Bounds on the lowest ²Σ⁺ and ⁴Σ⁺ levels of BeLiHe⁶⁺ (line, R = 0.8 bohr)

Three electrons move in the continuum around fixed nuclei: Be, He and Li lie on a line in that order, with spacing R, where R = 0.8. In atomic units Ĥ = h₁ + h₂ + h₃ + 1/r₁₂ + 1/r₁₃ + 1/r₂₃, with h = −∇²/2 − 4/r_Be − 2/r_He − 3/r_Li. Energies omit the nuclear repulsion, 6/0.8 + 8/0.8 + 12/1.6 = 25. The point group is C∞v, of whose rotations about the z axis only multiples of 45° are used to sort the states. In each of the sectors ²Σ⁺ (totally symmetric) and ⁴Σ⁺, the levels are E₀ ≤ E₁ ≤ …, with each multiplet counted once. Enclose E₀.

Bounds are rounded outwards (lower ones and ρ down, upper ones up). Percentage gaps come from the printed numbers.

The simplest bound unites the centres. With the hydrogen-like g_A = −∇²/2 − 9/r_A, h = (4/9)g_Be + (2/9)g_He + (1/3)g_Li, so dropping the repulsion and filling each g's shells gives at least −91.125 for doublets (1s² 2s) and −60.75 for quartets (1s 2s 2p). The states of h below −1.84 are counted by the eigenvalues above 1 of its Birman–Schwinger kernel. Expanding that in 1950 Sturmians, with a bound on the rest, shows that eigenvalue number 32 is at most 0.967, so there are only 31: 11×σ + 6×π + 3×δ + φ. Gaussian orbitals |i⟩ approximate those, and 3×π + 4×σ + δ more allow for correlation. Bounds on their residuals prove h ≥ Σ eᵢ|i⟩⟨i| − 1.84(1 − P), where P projects on all 43. These are the main ones used below, with their radius about the centre of charge, their mean inverse distance from each kind of centre (which shows where they sit) and their e:

orbital | √⟨r²⟩ | ⟨1/r_Be⟩ | ⟨1/r_He⟩ | ⟨1/r_Li⟩ | e
1σ | 0.750 | 3.69 | 1.53 | 0.72 | −12.630
2σ | 0.837 | 1.12 | 1.81 | 2.44 | −10.058
3σ | 0.904 | 1.32 | 1.96 | 1.92 | −7.247
1π | 1.05 | 1.09 | 1.18 | 0.83 | −5.949
4σ | 1.5 | 1.05 | 0.86 | 0.62 | −4.838
5σ | 1.7 | 0.79 | 0.81 | 0.80 | −4.136
1δ | 1.6 | 0.68 | 0.74 | 0.62 | −3.543
6σ | 2.1 | 0.61 | 0.76 | 0.78 | −3.253
1φ | 2.4 | 0.46 | 0.48 | 0.45 | −2.267

Without repulsion a configuration has its bare energy, the sum of its e. Bazley's projection restores part of the repulsion: by Cauchy–Schwarz, 1/r₁₂ is at least the operator that is (Q r₁₂ Q)⁻¹ on a set Q of orbital pairs and 0 elsewhere. One use of it is to split Ĥ into pairs, as half the sum of hᵢ + hⱼ + 2/rᵢⱼ. Each term is then above −21.090 (³Σ⁺) as a triplet and −21.788 (¹Σ⁺) as a singlet. That gives (3/4)(−21.090 − 21.788) ≥ −32.159 for doublets, which have on average 3/2 pairs of each kind, and (3/2)(−21.090) ≥ −31.635 for quartets, whose three pairs are all triplets. With the three projected repulsions kept together, a state with an electron outside P is only known to lie above the other two electrons' bound plus that electron's −1.84. That is a ceiling on the bounds, at −23.337 − 1.84 = −25.177 for doublets and −21.870 − 1.84 = −23.710 for quartets. With all pairs in Q, the sectors with the lowest bounds are:

sector | lowest configuration | bare | configurations | E₀ ≥
²Σ⁺ | (1σ)² 2σ | −12.630 − 12.630 − 10.058 = −35.318 | 2990 | −31.603
²Π | (1σ)² 1π | −12.630 − 12.630 − 5.949 = −31.209 | 4382 | −27.442
²Δ | (1σ)² 1δ | −12.630 − 12.630 − 3.543 = −28.803 | 3284 | −25.641
²Φ | (1σ)² 1φ | −12.630 − 12.630 − 2.267 = −27.527 | 2238 | ceiling
⁴Σ⁺ | 1σ 2σ 3σ | −12.630 − 10.058 − 7.247 = −29.935 | 1265 | −27.176
⁴Π | 1σ 2σ 1π | −12.630 − 10.058 − 5.949 = −28.637 | 2070 | −26.056
⁴Δ | 1σ 2σ 1δ | −12.630 − 10.058 − 3.543 = −26.231 | 1523 | −24.190
⁴Φ | 1σ 2σ 1φ | −12.630 − 10.058 − 2.267 = −24.955 | 1030 | ceiling
⁴Σ⁻ | 1σ (1π)² | −12.630 − 5.949 − 5.949 = −24.528 | 1020 | ceiling

The next bare energies in ²Σ⁺ are 1σ (2σ)² at −32.746, (1σ)² 3σ at −32.507 and (1σ)² 4σ at −30.098. The next bare energies in ⁴Σ⁺ are 1σ 2σ 4σ at −27.526, 1σ 2σ 5σ at −26.824 and 1σ 2σ 6σ at −25.941. With Q limited to pairs of the lowest orbitals (40 s in all), the ceiling and the first two levels' bounds are:

orbitals | ²Σ⁺ ceiling | E₀ ≥ | E₁ ≥ | ⁴Σ⁺ ceiling | E₀ ≥ | E₁ ≥
2 | −25.402 | −32.003 | −30.810 | −23.780 | −29.188 | −26.779
3 | −25.376 | −31.885 | −29.740 | −23.736 | −27.401 | −26.735
5 | −25.369 | −31.877 | −29.736 | −23.736 | −27.401 | −26.735
8 | −25.334 | −31.834 | −29.715 | −23.732 | −27.390 | −26.029
12 | −25.323 | −31.808 | −29.668 | −23.727 | −27.343 | −25.390
18 | −25.309 | −31.789 | −29.656 | −23.725 | −27.307 | −25.359
31 | −25.300 | −31.775 | −29.636 | −23.722 | −27.283 | −25.349
37 | −25.236 | −31.688 | −29.556 | −23.714 | −27.226 | −25.313
43 | −25.177 | −31.603 | −29.506 | −23.710 | −27.176 | −25.294

For a normalized ψ of K symmetrized correlated Gaussians, λ = ⟨Ĥ⟩ is an upper bound and r = (Ĥ − λ)ψ is the residual. If λ < ρ ≤ E₁, then (Ĥ − E₀)(Ĥ − ρ) ≥ 0, which gives Temple's E₀ ≥ λ − ‖r‖²/(ρ − λ). Even with half its kinetic energy, h is certified to stay above −23. So with T the electrons' kinetic energy and any s > 0, Ĥ + c ≥ (T + s)/2 for c = 69 + s/2. Dividing the product by Ĥ + c discounts the residual's short wavelengths, and gives the weighted bound E₀ ≥ λ − μ(ρ + c)/(ρ − λ) for a certified μ ≥ 2⟨r|(T + s)⁻¹|r⟩. Both norms are rounded up far enough to cover the rounding of λ.

²Σ⁺ has ρ = −29.506, s = 20 and c = 79:

K | λ | ‖r‖² | μ | Temple's bound | weighted bound | seconds
4 | −30.800 | 107 | 0.628 | −113.5 | −54.821 | 0.3
8 | −31.106 | 96.9 | 0.415 | −91.7 | −43.944 | 0.6
16 | −31.276 | 67.1 | 0.171 | −69.2 | −36.058 | 1.4
32 | −31.358 | 42.6 | 0.0642 | −54.4 | −33.074 | 3.8
64 | −31.384 | 23.8 | 0.0205 | −44.1 | −31.925 | 12
128 | −31.392 | 13.5 | 0.00478 | −38.56 | −31.518 | 45
256 | −31.3945 | 6.76 | 0.00107 | −34.98 | −31.4226 | 170

In the last row ρ − λ = 1.8885, so the weighted bound subtracts 0.00107·49.494/1.8885 ≤ 0.0281.

⁴Σ⁺ has ρ = −25.294, s = 20 and c = 79:

K | λ | ‖r‖² | μ | Temple's bound | weighted bound | seconds
4 | −26.500 | 116 | 0.813 | −122.7 | −62.705 | 0.3
8 | −26.840 | 82.9 | 0.354 | −80.5 | −39.138 | 0.6
16 | −26.997 | 52.7 | 0.165 | −58.0 | −32.201 | 1.7
32 | −27.083 | 39.1 | 0.0620 | −49.0 | −28.945 | 4.8
64 | −27.109 | 22.2 | 0.0180 | −39.4 | −27.642 | 15
128 | −27.117 | 11.1 | 0.00417 | −33.21 | −27.240 | 46
256 | −27.1186 | 4.65 | 0.000965 | −29.67 | −27.1471 | 170

In the last row ρ − λ = 1.8246, so the weighted bound subtracts 0.000965·53.706/1.8246 ≤ 0.0285.

Here are the lower bounds together. In brackets is each one's gap to the best upper bound, relative to the ionization energy (the ion's ground energy, from a separate trial function, less this level's upper bound: −23.195 + 31.394 = 8.199 for ²Σ⁺) and the mean electron repulsion (2.752 for ⁴Σ⁺).

method | ²Σ⁺ | ⁴Σ⁺
united centres | −91.125 (729%) | −60.75 (1222%)
bare | −35.318 (48%) | −29.935 (102%)
pairs | −32.159 (9.3%) | −31.635 (164%)
Bazley, 43 orbitals | −31.603 (2.5%) | −27.176 (2.1%)
Temple | −34.98 (44%) | −29.67 (93%)
weighted | −31.4226 (0.34%) | −27.1471 (1.0%)
E₀ ∈ | [−31.4226, −31.3945] | [−27.1471, −27.1186]

⁴Σ⁺ − ²Σ⁺ is in [4.2474, 4.3040], and the first row whose bound on ⁴Σ⁺ proves that order is "bare". Adding 25 for the centres puts ²Σ⁺ above −6.423, at least 11.674 above separated ground-state Be²⁺ + Li²⁺ + He²⁺ (at most −(4 − 5/16)² − 9/2 ≤ −18.097, by a screened 1s² trial function). Adding 25 for the centres puts ⁴Σ⁺ above −2.148, at least 12.352 above separated ground-state Be³⁺ + Li²⁺ + He⁺ (−8 − 9/2 − 2 = −14.5). The lowest doublet is ²Σ⁺, as the same methods give ²Π ≥ −27.442, ²Δ ≥ −25.641 and at least −25.177 in every other sector. The lowest quartet is ⁴Σ⁺, as the same methods give ⁴Π ≥ −26.056, ⁴Δ ≥ −24.190 and at least −23.710 in every other sector. The last trial functions have these means, which are not bounds (Σ runs over the electrons or their pairs, and equivalent centres are averaged):

state | kinetic energy | r₁₂ | Σ1/rᵢⱼ | Σ1/r_Be | Σ1/r_He | Σ1/r_Li
²Σ⁺ | 17.956 | 1.16 | 3.688 | 7.769 | 4.637 | 4.230
⁴Σ⁺ | 19.476 | 1.30 | 2.752 | 6.027 | 5.121 | 5.000